Building the Kantorovich potential of five electrons on 10 sites of a simple cubic lattice

A finite lattice model has five electrons, at most one per site. The sites are A (0,1,0), B (1,1,0), C (0,0,1), D (1,0,1), E (1,1,1), F (2,1,1), G (1,0,2), H (1,1,2), J (1,1,3), K (1,1,4). The Coulomb pair energy 100/r is rounded to w = 100, 71, 58, 50, 45, 41, 33, 32, 30, 25, 24 at squared distances r² = 1, 2, 3, 4, 5, 6, 9, 10, 11, 16, 17. The mean occupations are ρ = A 0.7, B 0.3, C 0.65, D 0.65, E 0.65, F 0.3, G 0.65, H 0.6, J 0.25, K 0.25. A plan is a mixture of configurations (lists of occupied sites) with these means, and V is the least mean repulsion of any plan. No quantum state with these occupations has less.

The pair energies are
    B  C   D   E   F   G   H   J   K
A 100 71  58  71  45  41  45  32  24
B     58  71 100  71  45  50  33  25
C        100  71  45  71  58  41  30
D            100  71 100  71  45  32
E                100  71 100  50  33
F                     58  71  45  32
G                        100  71  45
H                            100  50
J                                100

Given any potential u on the sites, call a configuration's repulsion minus its sum of u its net energy. If c is the lowest of the 252 net energies, averaging gives V ≥ c + Σ u_i ρ_i. Start from the Fermi–Amaldi potential, 4/5 of Σ_{j≠i} w_ij ρ_j, rounded: u = A 193, B 251, C 232, D 272, E 278, F 234, G 245, H 255, J 212, K 144. The lowest is BCFGJ, with c = 538 − 251 − 232 − 234 − 245 − 212 = −636, so V ≥ −636 + 1190.15 = 554.15.

If every lowest configuration has at most k electrons in a set S, but ρ(S) > k, raising u on S by δ gains δ(ρ(S) − k), until a fuller configuration ties. Each step scans many sets for an S with a large gain. It lists the configurations that are lowest, then one that ties with them soonest and its present net energy. A site written twice counts double, and is raised by 2δ.
1. S = ACDEGH has ρ = 3.9 but gets 2 from BCFGJ. BCDHK has 3 there, at 545 − 251 − 232 − 272 − 255 − 144 = −609, so δ = 27. Now u = (220, 251, 259, 299, 305, 234, 272, 282, 212, 144), c = −690, V ≥ 605.45.
2. S = ADEGH has ρ = 3.25 but gets at most 2 from BCDHK, BCFGJ. ADFHK has 3 there, at 499 − 220 − 299 − 234 − 282 − 144 = −680, so δ = 10. Now u = (230, 251, 259, 309, 315, 234, 282, 292, 212, 144), c = −710, V ≥ 617.95.
3. S = CDEFGH has ρ = 3.5 but gets 3 from ADFHK, BCDHK. ACFGH has 4 there, at 605 − 230 − 259 − 234 − 282 − 292 = −692, so δ = 18. Now u = (230, 251, 277, 327, 333, 252, 300, 310, 212, 144), c = −764, V ≥ 626.95.
4. S = CDEGH has ρ = 3.2 but gets at most 3 from ACFGH, ADFHK, BCDHK. ACEGH has 4 there, at 699 − 230 − 277 − 333 − 300 − 310 = −751, so δ = 13. Now u = (230, 251, 290, 340, 346, 252, 313, 323, 212, 144), c = −803, V ≥ 629.55.
5. S = EFK has ρ = 1.2 but gets 1 from ACEGH, ACFGH, BCDHK. ADEHK has 2 there, at 584 − 230 − 340 − 346 − 323 − 144 = −799, so δ = 4. Now u = (230, 251, 290, 340, 350, 256, 313, 323, 212, 148), c = −807, V ≥ 630.35.
6. S = ABCDEF has ρ = 3.25 but gets 3 from ACEGH, ACFGH, ADEHK, BCDHK. ACDFH has 4 there, at 635 − 230 − 290 − 340 − 256 − 323 = −804, so δ = 3. Now u = (233, 254, 293, 343, 353, 259, 313, 323, 212, 148), c = −816, V ≥ 631.1.
7. S = BDEFG has ρ = 2.55 but gets 2 from ACDFH, ACEGH, ACFGH, ADEHK, BCDHK. ADEGJ has 3 there, at 639 − 233 − 343 − 353 − 313 − 212 = −815, so δ = 1. Now u = (233, 255, 293, 344, 354, 260, 314, 323, 212, 148), c = −818, V ≥ 631.65.
8. S = CEFJK has ρ = 2.1 but gets 2 from ACDFH, ACEGH, ACFGH, ADEGJ, ADEGK, ADEHK, BCDHK, BCFGH. BCEGJ has 3 there, at 611 − 255 − 293 − 354 − 314 − 212 = −817, so δ = 1. Now u = (233, 255, 294, 344, 355, 261, 314, 323, 213, 149), c = −820, V ≥ 631.75.
9. S = ABBCDDEEFGH has ρ = 6.1 but gets at most 6 from ACDFH, ACEGH, ACFGH, ADEGJ, ADEGK, ADEHK, BCDHK, BCEGJ, BCFGH, CDEHK. BCEGH has 7 there, at 724 − 255 − 294 − 355 − 314 − 323 = −817, so δ = 3. Now u = (236, 261, 297, 350, 361, 264, 317, 326, 213, 149), c = −838, V ≥ 632.05.

The lowest configurations can now be mixed into ρ, and such a plan attains the bound:
probability | configuration | repulsion | sum of u
0.25 | ACDFH | 71 + 58 + 45 + 45 + 100 + 45 + 58 + 71 + 71 + 71 = 635 | 1473
0.15 | ADEGJ | 58 + 71 + 41 + 32 + 100 + 100 + 45 + 71 + 50 + 71 = 639 | 1477
0.15 | ADEGK | 58 + 71 + 41 + 24 + 100 + 100 + 32 + 71 + 33 + 45 = 575 | 1413
0.1 | ACEGH | 71 + 71 + 41 + 45 + 71 + 71 + 58 + 71 + 100 + 100 = 699 | 1537
0.1 | BCEGH | 58 + 100 + 45 + 50 + 71 + 71 + 58 + 71 + 100 + 100 = 724 | 1562
0.1 | BCEGJ | 58 + 100 + 45 + 33 + 71 + 71 + 41 + 71 + 50 + 71 = 611 | 1449
0.05 | ADEHK | 58 + 71 + 45 + 24 + 100 + 71 + 32 + 100 + 33 + 50 = 584 | 1422
0.05 | BCDHK | 58 + 71 + 50 + 25 + 100 + 58 + 30 + 71 + 32 + 50 = 545 | 1383
0.05 | BCFGH | 58 + 71 + 45 + 50 + 45 + 71 + 58 + 58 + 71 + 100 = 627 | 1465
Hence V = 0.25·635 + 0.15·639 + 0.15·575 + 0.1·699 + 0.1·724 + 0.1·611 + 0.05·584 + 0.05·545 + 0.05·627 = 632.05, which is 112.1 below the mean field, Σ_{i<j} w_ij ρ_i ρ_j = 744.15. Relative to that 112.1, the gap was 69% initially, 13% after step 2, 1.5% after step 5, 0.36% after step 7 and 0.27% after step 8.

Other starting points would have given:
trial potential | u, rounded | lowest | V ≥ | gap
zero | 0, 0, 0, 0, 0, 0, 0, 0, 0, 0 | ACFGK | 462 | 152%
the Hartree potential Σ_{j≠i} w_ij ρ_j | 241, 314, 290, 340, 348, 293, 306, 319, 265, 180 | BCFGJ | 558.05 | 66%
the potential of ρ less the one unit of charge nearest the site (its own first) | 211, 244, 255, 305, 313, 224, 271, 279, 190, 130 | BCDHK | 611.1 | 19%